Order of two Bloch levels at Γ in a tetragonal lattice with space group P4₂2₁2

A particle in the infinite continuum has H = −∇² + V, with

V = 0.2 C₁ − 0.2 C₂ − 0.1 C₃
C₁ = cos x cos z + cos y cos z
C₂ = cos x sin 2z − cos y sin 2z
C₃ = sin x sin y cos 3z

The coordinates are the phases bᵢ·r of the cell's reciprocal basis, so ∇² = ∂x² + ∂y² + 0.25∂z², with energies in units of ħ²b₁²/2m. Reciprocal vectors G = (h, j, l) have integer entries, and |G|² = h² + j² + 0.25l².

At Bloch vector k = (0, 0, 0), sector A is even under (x, y, z) → (−x + π, y + π, −z + π), and odd under (y + π, −x + π, z + π). Sector B is odd under (−x + π, y + π, −z + π) and (y + π, −x + π, z + π). Bound their lowest levels, E_A and E_B, and Δ = E_B − E_A.

Bounds are rounded outwards (lower ones down, upper ones up). Percentages, and bounds on Δ for this V, come from the printed numbers.

Term by term V ≥ −(0.2×2 + 0.2×2 + 0.1×1) = −0.9, and subdividing the cell proves V ≥ v = −0.401.

Sector A has symmetrized waves of kinetic energy 0.25, 1.25, 2, …, of which 15 are needed.

function | kinetic energy t | mean square
f₁ = sin z | 0.25 | 1/2
f₂ = cos x cos z − cos y cos z | 1.25 | 1/2
f₃ = cos x sin 2z + cos y sin 2z | 2 | 1/2
f₄ = cos x cos y sin z | 2.25 | 1/8
f₅ = sin 3z | 2.25 | 1/2
f₆ = sin x sin y sin 2z | 3 | 1/8
f₇ = cos x cos 3z − cos y cos 3z | 3.25 | 1/2
f₈ = cos 2x − cos 2y | 4 | 1
f₉ = cos 2x sin z + cos 2y sin z | 4.25 | 1/2
f₁₀ = cos x cos y sin 3z | 4.25 | 1/8
f₁₁ = cos 2x cos 2z − cos 2y cos 2z | 5 | 1/2
f₁₂ = sin 2x sin y cos 2z − sin x sin 2y cos 2z | 6 | 1/4
f₁₃ = sin x sin y sin 4z | 6 | 1/8
f₁₄ = cos 2x sin 3z + cos 2y sin 3z | 6.25 | 1/2
f₁₅ = sin 2x sin y cos 4z − sin x sin 2y cos 4z | 9 | 1/4

C₁f₁ = (1/2) f₃
C₂f₁ = (1/2) f₂ − (1/2) f₇
C₃f₁ = −(1/2) f₆ + (1/2) f₁₃
Vf₁ = −0.1 f₂ + 0.1 f₃ + 0.05 f₆ + 0.1 f₇ − 0.05 f₁₃
C₁f₂ = (1/4) f₈ + (1/4) f₁₁
C₂f₂ = (1/2) f₁ − f₄ + (1/2) f₅ + (1/4) f₉ − f₁₀ + (1/4) f₁₄
C₃f₂ = (1/4) f₁₂ + (1/4) f₁₅
Vf₂ = −0.1 f₁ + 0.2 f₄ − 0.1 f₅ + 0.05 f₈ − 0.05 f₉ + 0.2 f₁₀ + 0.05 f₁₁ − 0.025 f₁₂ − 0.05 f₁₄ − 0.025 f₁₅

So f₁ has energy θ = 0.25, and squared couplings (after normalization) w₂ = 0.1² = 0.01, w₃ = 0.1² = 0.01, w₆ = 0.05²/4 = 0.000625, w₇ = 0.1² = 0.01 and w₁₃ = 0.05²/4 = 0.000625. Orthogonal to f₁ and f₂, H ≥ t + v ≥ 2 − 0.401 = 1.599. So E = 0.2285 is a lower bound if the Schur complement of H − E on f₁ and f₂ is nonnegative. Each other function lowers that by at most the product of its couplings over t + v − E, which leaves 1/2 × [[a, b], [b, c]], with
a = 0.0215 − 0.01/1.3705 − 0.000625/2.3705 − 0.01/2.6205 − 0.000625/5.3705 ≥ 0.01
c = 1.0215 − 0.02/1.6205 − 0.005/3.3705 − 0.0125/3.6205 − 0.0025/4.3705 − 0.0003125/5.3705 − 0.0025/5.6205 − 0.0003125/8.3705 ≥ 1.0031
b = −0.1
As a > 0 and ac ≥ b², E_A ≥ 0.2285. From above, f₁ + u f₂ has energy (0.25 − 0.2 u + 1.25 u²)/(1 + u²), and u = 0.099 gives E_A ≤ 0.2401.

Sector B starts at t = 0.25, 1, 1.25, …, of which eleven are needed.

function | t | mean square
g₁ = cos z | 0.25 | 1/2
g₂ = cos x + cos y | 1 | 1
g₃ = cos x sin z − cos y sin z | 1.25 | 1/2
g₄ = cos x cos 2z + cos y cos 2z | 2 | 1/2
g₅ = cos x cos y cos z | 2.25 | 1/8
g₆ = sin x sin y cos 2z | 3 | 1/8
g₇ = cos x sin 3z − cos y sin 3z | 3.25 | 1/2
g₈ = cos 2x cos z + cos 2y cos z | 4.25 | 1/2
g₉ = cos 2x sin 2z − cos 2y sin 2z | 5 | 1/2
g₁₀ = sin x sin y cos 4z | 6 | 1/8
g₁₁ = sin 2x sin y cos 3z + sin x sin 2y cos 3z | 7.25 | 1/4

C₁g₁ = (1/2) g₂ + (1/2) g₄
C₂g₁ = (1/2) g₃ + (1/2) g₇
C₃g₁ = (1/2) g₆ + (1/2) g₁₀
Vg₁ = 0.1 g₂ − 0.1 g₃ + 0.1 g₄ − 0.05 g₆ − 0.1 g₇ − 0.05 g₁₀
C₁g₂ = g₁ + 2 g₅ + (1/2) g₈
C₂g₂ = (1/2) g₉
C₃g₂ = (1/2) g₁₁
Vg₂ = 0.2 g₁ + 0.4 g₅ + 0.1 g₈ − 0.1 g₉ − 0.05 g₁₁

Here θ = 0.25, and w₂ = 0.1²×2 = 0.02, w₃ = 0.1² = 0.01, w₄ = 0.1² = 0.01, w₆ = 0.05²/4 = 0.000625, w₇ = 0.1² = 0.01 and w₁₀ = 0.05²/4 = 0.000625. Keeping g₁ and g₂, with E = 0.1979 below 1.25 − 0.401:
a = 0.0521 − 0.01/0.6511 − 0.01/1.4011 − 0.000625/2.4011 − 0.01/2.6511 − 0.000625/5.4011 ≥ 0.02545
c = 1.6042 − 0.04/1.6511 − 0.01/3.6511 − 0.01/4.4011 − 0.00125/6.6511 ≥ 1.57477
b = 0.2
As a > 0 and ac ≥ b², E_B ≥ 0.1979. From above, g₁ + u g₂ has energy (0.25 + 0.4 u + 2 u²)/(1 + 2 u²), and u = −0.13 gives E_B ≤ 0.2243.

So far −0.0422 ≤ Δ ≤ −0.0042, which already puts B lower. Now let P project on a sector's n functions of least kinetic energy, listed above or not. Ritz's upper bound ignores the rest. Schur's lower bound keeps the couplings to them, but lowers V to −0.401 among them. Aronszajn's lowers W = V + 0.401 ≥ 0 to WP(PWP)⁻¹PW, and also bounds the second level, which Temple's inequality needs.

sector | n | Ritz (upper) | Schur | Aronszajn | Temple | (upper − best lower)/splitting | time
A | 1 | 0.250 | 0.222 | 0.224 | 0.200 | 104% | 4 ms
A | 3 | 0.2345 | 0.2301 | 0.2301 | 0.2227 | 18% | 4 ms
A | 7 | 0.23086 | 0.23064 | 0.23065 | 0.22987 | 0.84% | 5 ms
A | 18 | 0.230683 | 0.230663 | 0.230663 | 0.230566 | 0.080% | 6 ms
A | 40 | 0.23066494 | 0.23066470 | 0.23066470 | 0.23066232 | 0.00096% | 10 ms
B | 1 | 0.250 | 0.176 | 0.186 | 0.128 | 256% | 5 ms
B | 3 | 0.215 | 0.203 | 0.204 | 0.187 | 44% | 5 ms
B | 7 | 0.2093 | 0.2051 | 0.2052 | 0.1947 | 16% | 5 ms
B | 16 | 0.20575 | 0.20562 | 0.20562 | 0.20489 | 0.52% | 6 ms
B | 36 | 0.20562937 | 0.20562876 | 0.20562876 | 0.20562162 | 0.0024% | 9 ms
B | 81 | 0.20562879 | 0.20562878 | 0.20562878 | 0.20562877 | 4.0×10⁻⁵% | 21 ms

Hence −0.02503616 ≤ Δ ≤ −0.02503591, and B is lower. Among all the levels at this k (uncertified), E_A is band 3 and E_B is band 2.

First-order perturbation theory gives Δ = 0, missing the splitting. Second order gives 0.25 − 0.01/1 − 0.01/1.75 − 0.000625/2.75 − 0.01/3 − 0.000625/5.75 ≈ 0.2306164 for A, which is provably too low, by about 0.19% of |Δ|. For B it gives 0.25 − 0.02/0.75 − 0.01/1 − 0.01/1.75 − 0.000625/2.75 − 0.01/3 − 0.000625/5.75 ≈ 0.2039497, which is provably too low, by about 6.7% of |Δ|.

With λV in place of V, the two unrounded second-order sums predict Δ ≈ −0.02667 λ².

λ | predicted | certified Δ
−1 | −0.0267 | [−0.0251, −0.0250]
0.25 | −0.00167 | [−0.00166, −0.00165]
0.5 | −0.00667 | [−0.00656, −0.00655]
1 | −0.0267 | [−0.0251, −0.0250]
2 | −0.107 | [−0.0856, −0.0855]
4 | −0.427 | [−0.227, −0.226]